The low levels of the bare nuclei of PH₂ with one electron, PH₂¹⁶⁺

Nuclei 1–3, of charges 1, 15, 1, are fixed in the xy plane with R₁₂ = 2.7, R₂₃ = 2.7 and an angle of 92° at 2, which the x axis bisects. An electron in ℝ³, at distances r₁, r₂, r₃ from them, has H = −½Δ − 1/r₁ − 15/r₂ − 1/r₃ in atomic units. Which levels lie below −18, and in what order?

Bounds are rounded outwards (lower ones down, upper ones up). Gaps come from the printed bounds.

The point group C₂v makes the sites within {1,3} equivalent. Its 4 symmetry sectors are named here by a function that belongs to each, about the centroid, (s) being the invariant one. The second level of (s) is called 2(s). One s orbital on each of the 3 sites spans 2×(s) and (y), and the 9 p orbitals span 3×(s), 3×(y), 2×(z) and (yz).

Charge 15 alone has shells at −225/2, −225/8 and −25/2, and the others add −0.741 at its site. First-order perturbation theory within each shell is uncertified, and its states, described in brackets, needn't resemble the true ones. Matched to each sector's levels by rank, it puts 1(s) (1s) near −113.2, 2(s) (mostly 2p) near −28.90, 1(y) (2p) near −28.87, 1(z) (2p) near −28.86 and 3(s) (mostly 2s) near −28.83.

By Birman–Schwinger, the levels below −(6)²/2 are as many as the eigenvalues above 6 of Σ ZᵢPᵢₙ/n, where Zᵢ is site i's charge and Pᵢₙ projects on its shell n of Sturmians (hydrogen orbitals with exponent 6) in the inner product of −½Δ + 18. Past shell N, replacing 1/n by 0 can only lower that count, and by 1/(N+1) only raise it. The larger count is finite once 17/(N+1) < 6, from N = 2 on. Interval arithmetic gives these numbers of levels in each sector, and of states in all:
N | (s) | (y) | (z) | others | states | time
2 | 3–4 | 1–2 | 1 | 0 | 5–7 | 20 ms
3 | 3 | 1 | 1 | 0 | 5 | 20 ms
So exactly 5 states, not counting spin, lie below −18.

Moving the exponent from 6 until a count changes encloses each level E.
level | N=4 (40 ms) | N=8 (0.1 s) | N=15 (4.5 s) | functions | last gap/(−E)
1(s) | [−118.6, −112.4] | [−115.9, −112.4] | [−114.4, −112.4] | 1052 | 2%
2(s) | [−31.3, −28.1] | [−29.9, −28.1] | [−29.23, −28.73] | 1052 | 2%
3(s) | [−31.3, −28.1] | [−29.9, −28.1] | [−29.11, −28.39] | 1052 | 3%
1(y) | [−31.3, −28.1] | [−29.9, −28.1] | [−29.12, −28.41] | 988 | 2%
1(z) | [−31.3, −28.1] | [−29.9, −28.1] | [−29.12, −28.40] | 868 | 3%
Of 7 pairs of levels in different sectors, these columns order 2, 2 and 2. N = 15 proves 1(s) < (2(s), 1(y), 1(z), 3(s), not fully ordered).

The counts are also what Lehmann's method needs. If (H−λ)(H+18) is negative on the span of m independent trial functions of a sector, the top m of its counted levels lie above λ. With Ritz's upper bounds, even-tempered s, p, d and f Gaussians of that symmetry give
1(s) in [−113.2446, −113.2405], 2(s) in [−28.9113, −28.9037] and 3(s) in [−28.8352, −28.8273] (182 functions, 2.3 s);
1(y) in [−28.8715, −28.8667] (139 functions, 2.0 s);
1(z) in [−28.8674, −28.8624] (77 functions, 1.2 s).
Taking the better of each pair of bounds, 1(s) < 2(s) < (1(y), 1(z), overlapping) < 3(s).

The first excitation, to 2(s), costs between 84.3 and 84.4. Among the pairs of levels in different sectors that the first-order estimate orders, these bounds confirm 6 and reverse none.

With all lengths times 0.5, N = 15 gives 1(s) in [−114.6, −113.2], 2(s) in [−29.94, −29.60], 1(y) in [−29.69, −29.47], 1(z) in [−29.65, −29.44] and 3(s) in [−29.59, −29.27]. These enclosures don't show that any pair changes order.